Stability against breakup of a negative biexciton with hole masses 3 and 2 and electron mass 1 in a plane

Five point charges move in a continuous plane, with H = Σ pᵢ²/2mᵢ + Σᵢ<ⱼ qᵢqⱼ/rᵢⱼ and ħ = 1. Particles 1 to 5 have charges +1, +1, −1, −1, −1 and masses 3, 2, 1, 1, 1. E is the bottom of the spectrum, at zero total momentum. No exclusion principle is imposed, as if identical particles were bosons or all had different internal states. Labels such as 13 name groups of particles. Is there a bound state, and by how much?

All bounds are rounded outwards (lower ones down, upper ones up). Percentages come from the printed numbers and, except the first trial function's, are rounded down.

By the HVZ theorem the continuum starts at the lowest breakup into two fragments. A trial energy proves binding only against lower bounds on those. A fragment with no attraction counts as 0, and a pair with attraction −g/r and ν = 1/mᵢ + 1/mⱼ has −2g²/ν. Triples are bounded below by a verified local energy (Barta) or by their pairs, and quadruples by a splitting into triples. Upper bounds come from Gaussians or from their own breakups. Rounded outwards:
13, 14, 15: g = 1, ν = 4/3, energy −1.5
23, 24, 25: g = 1, ν = 1.5, energy [−1.3334, −1.3333]
123, 124, 125: [−1.6479, −1.6325], at least 8.8% below its pair 13
134, 135, 145: [−1.6876, −1.6706], at least 11% below its pair 13
234, 235, 245: [−1.4961, −1.4861], at least 11% below its pair 23
1234, 1235, 1245: [−3.7560, −3.1391]
1345: [−2.2560, −1.6706]
2345: [−2.0048, −1.4861]

The breakups, up to symmetry, are:
fragments | their charges | energy
1234 + 5 | 0, −1 | [−3.7560, −3.1391]
134 + 25 | −1, 0 | [−3.0210, −3.0039]
234 + 15 | −1, 0 | [−2.9961, −2.9861]
1345 + 2 | −2, +1 | [−2.2560, −1.6706]
123 + 45 | +1, −2 | [−1.6479, −1.6325]
2345 + 1 | −2, +1 | [−2.0048, −1.4861]
345 + 12 | −3, +2 | 0
The lowest is 1234 + 5.

A first trial function is exp(−Σ aᵢⱼrᵢⱼ²), with a₁₃ = a₁₄ = a₁₅ = 0.23, a₂₃ = a₂₄ = a₂₅ = 0.20 and the rest zero. Its kinetic energy is Σaν ≈ (3 × 0.23 × 4/3 + 3 × 0.20 × 1.5) ≈ 1.82. Each ⟨1/r⟩ is √(2π/Ω), where Ω is the pair's resistance in a network of conductances aᵢⱼ: Ω₁₂ = 3.116, Ω₁₃ = Ω₁₄ = Ω₁₅ = 3.000, Ω₂₃ = Ω₂₄ = Ω₂₅ = 3.217, Ω₃₄ = Ω₃₅ = Ω₄₅ = 4.651. The potential energy is 1.420 − 3 × 1.447 − 3 × 1.398 + 3 × 1.162 ≈ −3.63. The total, about −1.81, is 52% short of −3.7560.

Sums of such Gaussians, symmetrized and with every aᵢⱼ locally optimized as a random search adds terms, under a growing cap on their widths, give in ball arithmetic the upper bounds U. Margins are relative, and rounded down.
Gaussians | U | margin below −3.7560 | below −3.1391 (no proof) | seconds
1 | −2.58 | −31.4% | −17.9% | 0.06
4 | −3.21 | −14.6% | 2.25% | 0.2
12 | −3.46 | −7.89% | 10.2% | 1.0
35 | −3.5151 | −6.42% | 11.9% | 4.0
100 | −3.5266 | −6.11% | 12.3% | 13
300 | −3.5281 | −6.07% | 12.3% | 65

The best U is 0.39 below the fragments' own upper bound, but two upper bounds prove nothing. Binding stays unproved until 1234 + 5 can be shown to lie above −3.5281. A separate splitting of H into triples gives E ≥ −5.397, so the binding energy is at most 2.26.

In the last trial state (⟨1/r⟩ is rounded so as to raise the energy, and ⟨r⟩ is uncertified):
pairs | qᵢqⱼ | ⟨1/r⟩ | ⟨r⟩ | ⟨r⟩ of the pair alone
12 | +1 | 1.3379 | 1.10 | –
13, 14, 15 | −1 | 1.9922 | 1.07 | 0.667
23, 24, 25 | −1 | 1.8537 | 1.12 | 0.750
34, 35, 45 | +1 | 1.0480 | 1.51 | –